An acceptor in a spherical valence band under uniaxial strain

The Luttinger parameters are γ₁ = 1 and γ₂ = γ₃ = 0.2. With spin-3/2 matrices J, in effective atomic units, H = 0.75p² − 0.2(p·J)² − 0.25J_z² − 1/r. Enclose E, the lowest level with F_z = L_z + J_z = 5/2 and odd parity, in the 3D continuum.

Bounds are rounded outwards (lower ones down, upper ones up). Gaps and percentages come from the printed numbers.

The bands' inverse masses are 0.6 and 1.4. At p = 0 the states J_z = 3/2, 1/2, −1/2, −3/2 have energies −0.5625, −0.0625, −0.0625 and −0.5625, so the lowest edge is E₀ = −0.5625. The kinetic energy is ½p·Gp for a 12×12 matrix G, whose symmetric choice has eigenvalues 0.2 (×4), 1.2 (×6) and 2 (×2). The momenta commute, so 0.4iε_abc J_c can be added to G_ab for free, which makes them 0.6 (×10) and 3 (×2).

The kinetic energy is at least 0.3p², and the sector's lowest Coulomb level has n = 2, so E ≥ −1/(2·0.6·2²) − 0.5625 ≥ −0.7709. From above, the trial function r e^(−λr) with nℓ, m, spin = 2p, 1, 3/2 has ⟨H⟩ = 0.54λ² − 0.5λ − 0.5625, and λ = 0.46 gives E ≤ −0.6782.

To prove E ≥ ε, show that H − ε has no negative eigenvalue. For a share t of the kinetic energy, write H − ε = [t(p² + λ²)/2 − 1/r] + W. The bracket is diagonal in the Sturmians, which are Coulomb functions with the common exponent λ and ⟨1/r⟩ = 1. Its entries are tλn − 1, with n = radial nodes + ℓ + 1, so only the first few are negative. W is a sum of squares ‖Xψ‖². Projecting each Xψ on a few Sturmians can only lower it, and leaves a finite matrix (Bazley–Fox).

Take t = 0.59, λ = 0.7 and ε = −0.7071, so that W = ½p·(G − 0.59)p + diag(0.00005, 0.50005, 0.50005, 0.00005). Drop the last term, which is positive. Let c₁ to c₆ be ψ's coefficients on (nℓ, m, spin) = (2p, 1, 3/2), (3p, 1, 3/2), (4p, 1, 3/2), (4f, 3, −1/2), (4f, 2, 1/2), (4f, 1, 3/2). The bracket is nonnegative on all others, and on these it gives
  −0.174c₁² + 0.239c₂² + 0.652c₃² + 0.652c₄² + 0.652c₅² + 0.652c₆².
Projected on n ≤ 3, the term in p·(G − t)p adds
  0.2862(c₁ + 0.004076c₂ − 0.3136c₃ + (45√3/92)c₄ − (45√2/92)c₅ + (9√15/92)c₆)²
  + 0.003495(c₂ + (√10/5)c₃ − (8√3/49)c₄ + (8√2/49)c₅ − (8√15/245)c₆)²
  + 0.001750(c₃)²
  + 0.009536(c₄ − 0.3670c₅ + (8√5/89)c₆)²
  + 0.006823(c₅ − 0.1263c₆)²
  + 0.005613(c₆)².
The sum has the diagonal 0.112, 0.242, 0.683, 0.867, 0.797, 0.699. Eliminating c₆ down to c₁ gives the pivots 0.699, 0.789, 0.822, 0.673, 0.242, 0.0028. With no negative pivots, E ≥ −0.7071.

Now every square is projected on n ≤ N + 1 and ℓ ≤ max ℓ + 1. The upper bound is Rayleigh–Ritz's on n ≤ N, with its own λ, and both are checked in interval arithmetic.
N | max ℓ | functions | λ | t | lower | upper | gap/binding | seconds, given λ
2 | 1 | 1 | 0.7 | 0.58 | −0.708 | −0.6781 | 0.24 | 0.2
3 | 2 | 2 | 0.65 | 0.59 | −0.6911 | −0.6782 | 0.10 | 0.2
4 | 3 | 6 | 0.8 | 0.39 | −0.6874 | −0.6852 | 0.018 | 0.1
6 | 5 | 18 | 0.8 | 0.38 | −0.68646 | −0.686230 | 0.0019 | 0.1
8 | 6 | 34 | 1 | 0.24 | −0.686331 | −0.686294 | 3.0e-4 | 0.2
11 | 7 | 74 | 1.2 | 0.17 | −0.6863118 | −0.6863059 | 4.8e-5 | 0.2
15 | 8 | 122 | 1.2 | 0.17 | −0.68630755 | −0.68630676 | 6.4e-6 | 0.2
21 | 9 | 242 | 1.5 | 0.11 | −0.686306921 | −0.686306855 | 5.3e-7 | 0.4
The binding energy obeys 0.123806855 ≤ E₀ − E ≤ 0.123806921, and relative gaps use its lower end. The earlier lower bounds fall short of the best upper one by 68% (heaviest mass) and 17% (the worked projection).

Keeping only the lowest angular momenta, at N = 11 and the same λ, with t searched afresh:
max ℓ | its weight in ψ at N = 21 (uncertified) | lower | upper
1 | 0.9724 | −0.717 | −0.6782
3 | 0.0273 | −0.68650 | −0.686211
5 | 2.6e-4 | −0.6863129 | −0.6863051

The best Ritz function's moments (uncertified), with the first trial's in brackets, are ⟨1/r⟩ ≈ 0.256 (0.230), ⟨r⟩ ≈ 4.95 (5.43), ⟨p²⟩ ≈ 0.275 (0.212), ⟨J_z⟩ ≈ 1.49 (1.50) and ⟨J_z²⟩ ≈ 2.23 (2.25).

Other levels, bounded the same way:
sector | level | lower | upper | level − E ≥ | ≤
F_z = 3/2, even | 1 | −1.12917 | −1.12912 | −0.44287 | −0.44281
F_z = 1/2, even | 1 | −0.70583 | −0.70540 | −0.01953 | −0.01909
F_z = 3/2, odd | 1 | −0.72628 | −0.72627 | −0.03998 | −0.03996

Varying the coefficient of J_z²:
coefficient of J_z² | E₀ | binding at least | at most
0 | 0 | 0.14035 | 0.14036
−0.125 | −9/32 | 0.12717 | 0.12718
−0.25 | −0.5625 | 0.12380 | 0.12381
−0.5 | −1.125 | 0.12139 | 0.12140
−1 | −2.25 | 0.11989 | 0.11990